Both bounds from the moments of r₁₂: masses 3/2 and 1 with the repulsion e^(−r/2)/(2r)

In the 3D continuum, two particles around a fixed centre have, in scaled units,
H = p₁²/3 + p₂²/2 − 1/r₁ − 1/r₂ + V, with V = e^(−r₁₂/2)/(2r₁₂).
Bound the lowest energy E.

Final and intermediate bounds are rounded outwards (lower ones down, upper ones up), with their terms rounded in the safe direction and Δ down. Gaps come from the printed bounds.

1. The bare state. Without V the ground state is φ = exp(−3r₁/2 − r₂), at −5/4, and the next level is 3/8 higher. That alone gives E ≥ −1.25. Convolving the two clouds gives u = r₁₂ the density −(20.736u − 12.96u²)e^(−2u) + (20.736u + 8.64u²)e^(−3u), so
⟨u⟩ = 1.852, ⟨u²⟩ = 13/3, ⟨u³⟩ = 27491/2250, ⟨u⁴⟩ = 725/18;
⟨ue^(u/2)⟩ = 7.053312, ⟨u²e^(u/2)⟩ = 21.692416, ⟨u³e^(u/2)⟩ ≈ 80.34015, ⟨u⁴e^(u/2)⟩ ≈ 348.0643, ⟨u⁵e^(u/2)⟩ ≈ 1727.808;
⟨e^(−u/2)/u⟩ = 12528/30625, ⟨e^(−u/2)⟩ ≈ 0.4368868, ⟨ue^(−u/2)⟩ ≈ 0.6491810, ⟨u²e^(−u/2)⟩ ≈ 1.223901, ⟨u³e^(−u/2)⟩ ≈ 2.785566.

2. Lower bounds. For any f(u), write ⟨f⟩φ as fφ plus a part orthogonal to φ. A state's overlap with the first is limited by its ⟨V⟩, and with the second by its excitation energy, through Cauchy–Schwarz. So E ≥ −5/4 + Δ whenever 0 < Δ < 3/8 and ⟨f⟩²/Δ ≥ ⟨f²/V⟩ + Var f/(3/8 − Δ).
f = 1 is Bazley's choice: ⟨1/V⟩ ≤ 14.107 allows Δ = 0.0708, so E ≥ −1.1792.
f = 1 − 0.2u: f² = 1 − 0.4u + 0.04u², ⟨f⟩ ≥ 0.6296, ⟨f²/V⟩ ≤ 3.1800 and Var f ≤ 0.03614. As 0.6296²/0.1193 ≥ 3.1800 + 0.03614/(3/8 − 0.1193), E ≥ −1.1307.
f = 1 − 0.37u + 0.033u²: f² = 1 − 0.74u + 0.2029u² − 0.02442u³ + 0.001089u⁴, ⟨f⟩ ≥ 0.45776, ⟨f²/V⟩ ≤ 1.3676 and Var f ≤ 0.04471. As 0.45776²/0.1348 ≥ 1.3676 + 0.04471/(3/8 − 0.1348), E ≥ −1.1152.

3. Upper bounds. The trial state g(u)φ lies ⟨(5/6)g′² + Vg²⟩/⟨g²⟩ above −5/4.
g = 1: E ≤ −5/4 + 0.20454 ≤ −1.0454.
g = 1 + 0.27u: g² = 1 + 0.54u + 0.0729u² and g′² = 0.0729, so E ≤ −5/4 + (0.06075 + 0.34617)/2.3159 ≤ −1.0742.
A quadratic term would gain less than 0.0004 (uncertified).

Result: −1.1152 ≤ E ≤ −1.0742. Relative to the trial energy's rise above step 1, 0.1758, the gaps are 59.7% (constant f), 32.1% (linear f) and 23.3% (quadratic f).

Second case. Two particles around a fixed centre have, in scaled units,
H = p₁²/3 + p₂²/2 − 1/r₁ − 1/r₂ + V, with V = e^(−r₁₂/2)/(3r₁₂).

1. The bare state. Without V the ground state is φ = exp(−3r₁/2 − r₂), at −5/4, and the next level is 3/8 higher. That alone gives E ≥ −1.25. Convolving the two clouds gives u = r₁₂ the density −(20.736u − 12.96u²)e^(−2u) + (20.736u + 8.64u²)e^(−3u), so
⟨u⟩ = 1.852, ⟨u²⟩ = 13/3, ⟨u³⟩ = 27491/2250, ⟨u⁴⟩ = 725/18;
⟨ue^(u/2)⟩ = 7.053312, ⟨u²e^(u/2)⟩ = 21.692416, ⟨u³e^(u/2)⟩ ≈ 80.3401, ⟨u⁴e^(u/2)⟩ ≈ 348.064, ⟨u⁵e^(u/2)⟩ ≈ 1727.81;
⟨e^(−u/2)/u⟩ = 12528/30625, ⟨e^(−u/2)⟩ ≈ 0.436887, ⟨ue^(−u/2)⟩ ≈ 0.649181, ⟨u²e^(−u/2)⟩ ≈ 1.22390, ⟨u³e^(−u/2)⟩ ≈ 2.78557.

2. Lower bounds. Now E ≥ −5/4 + Δ whenever 0 < Δ < 3/8 and ⟨f⟩²/Δ ≥ ⟨f²/V⟩ + Var f/(3/8 − Δ).
f = 1 is Bazley's choice: ⟨1/V⟩ ≤ 21.160 allows Δ = 0.04725, so E ≥ −1.20275.
f = 1 − 0.21u: f² = 1 − 0.42u + 0.0441u², ⟨f⟩ ≥ 0.61108, ⟨f²/V⟩ ≤ 4.4565 and Var f ≤ 0.03985. As 0.61108²/0.08131 ≥ 4.4565 + 0.03985/(3/8 − 0.08131), E ≥ −1.16869.
f = 1 − 0.39u + 0.036u²: f² = 1 − 0.78u + 0.2241u² − 0.02808u³ + 0.001296u⁴, ⟨f⟩ ≥ 0.43372, ⟨f²/V⟩ ≤ 1.8092 and Var f ≤ 0.04754. As 0.43372²/0.09505 ≥ 1.8092 + 0.04754/(3/8 − 0.09505), E ≥ −1.15495.

3. Upper bounds. The trial state g(u)φ lies ⟨(5/6)g′² + Vg²⟩/⟨g²⟩ above −5/4.
g = 1: E ≤ −5/4 + 0.13636 = −1.11364.
g = 1 + 0.16u: g² = 1 + 0.32u + 0.0256u² and g′² = 0.0256, so E ≤ −5/4 + (0.02134 + 0.18851)/1.7035 ≤ −1.12681.
A quadratic term would gain less than 0.0003 (uncertified).

Result: −1.15495 ≤ E ≤ −1.12681. Relative to the trial energy's rise above step 1, 0.12319, the gaps are 61.6% (constant f), 34.0% (linear f) and 22.8% (quadratic f).

Third case. Two particles around a fixed centre have, in scaled units,
H = p₁²/3 + p₂²/2 − 1/r₁ − 1/r₂ + V, with V = e^(−r₁₂/2)/(4r₁₂).

1. The bare state. As in the last case.

2. Lower bounds. Now E ≥ −5/4 + Δ whenever 0 < Δ < 3/8 and ⟨f⟩²/Δ ≥ ⟨f²/V⟩ + Var f/(3/8 − Δ).
f = 1 is Bazley's choice: ⟨1/V⟩ ≤ 28.214 allows Δ = 0.03544, so E ≥ −1.21456.
f = 1 − 0.21u: f² = 1 − 0.42u + 0.0441u², ⟨f⟩ ≥ 0.61108, ⟨f²/V⟩ ≤ 5.9420 and Var f ≤ 0.03985. As 0.61108²/0.06152 ≥ 5.9420 + 0.03985/(3/8 − 0.06152), E ≥ −1.18848.
f = 1 − 0.4u + 0.038u²: f² = 1 − 0.8u + 0.236u² − 0.0304u³ + 0.001444u⁴, ⟨f⟩ ≥ 0.42386, ⟨f²/V⟩ ≤ 2.2939 and Var f ≤ 0.04814. As 0.42386²/0.07322 ≥ 2.2939 + 0.04814/(3/8 − 0.07322), E ≥ −1.17678.

3. Upper bounds. The trial state g(u)φ lies ⟨(5/6)g′² + Vg²⟩/⟨g²⟩ above −5/4.
g = 1: E ≤ −5/4 + 0.10227 = −1.14773.
g = 1 + 0.11u: g² = 1 + 0.22u + 0.0121u² and g′² = 0.0121, so E ≤ −5/4 + (0.01009 + 0.12827)/1.4598 ≤ −1.15521.
A quadratic term would gain less than 0.0002 (uncertified).

Result: −1.17678 ≤ E ≤ −1.15521. Relative to the trial energy's rise above step 1, 0.09479, the gaps are 62.6% (constant f), 35.1% (linear f) and 22.8% (quadratic f).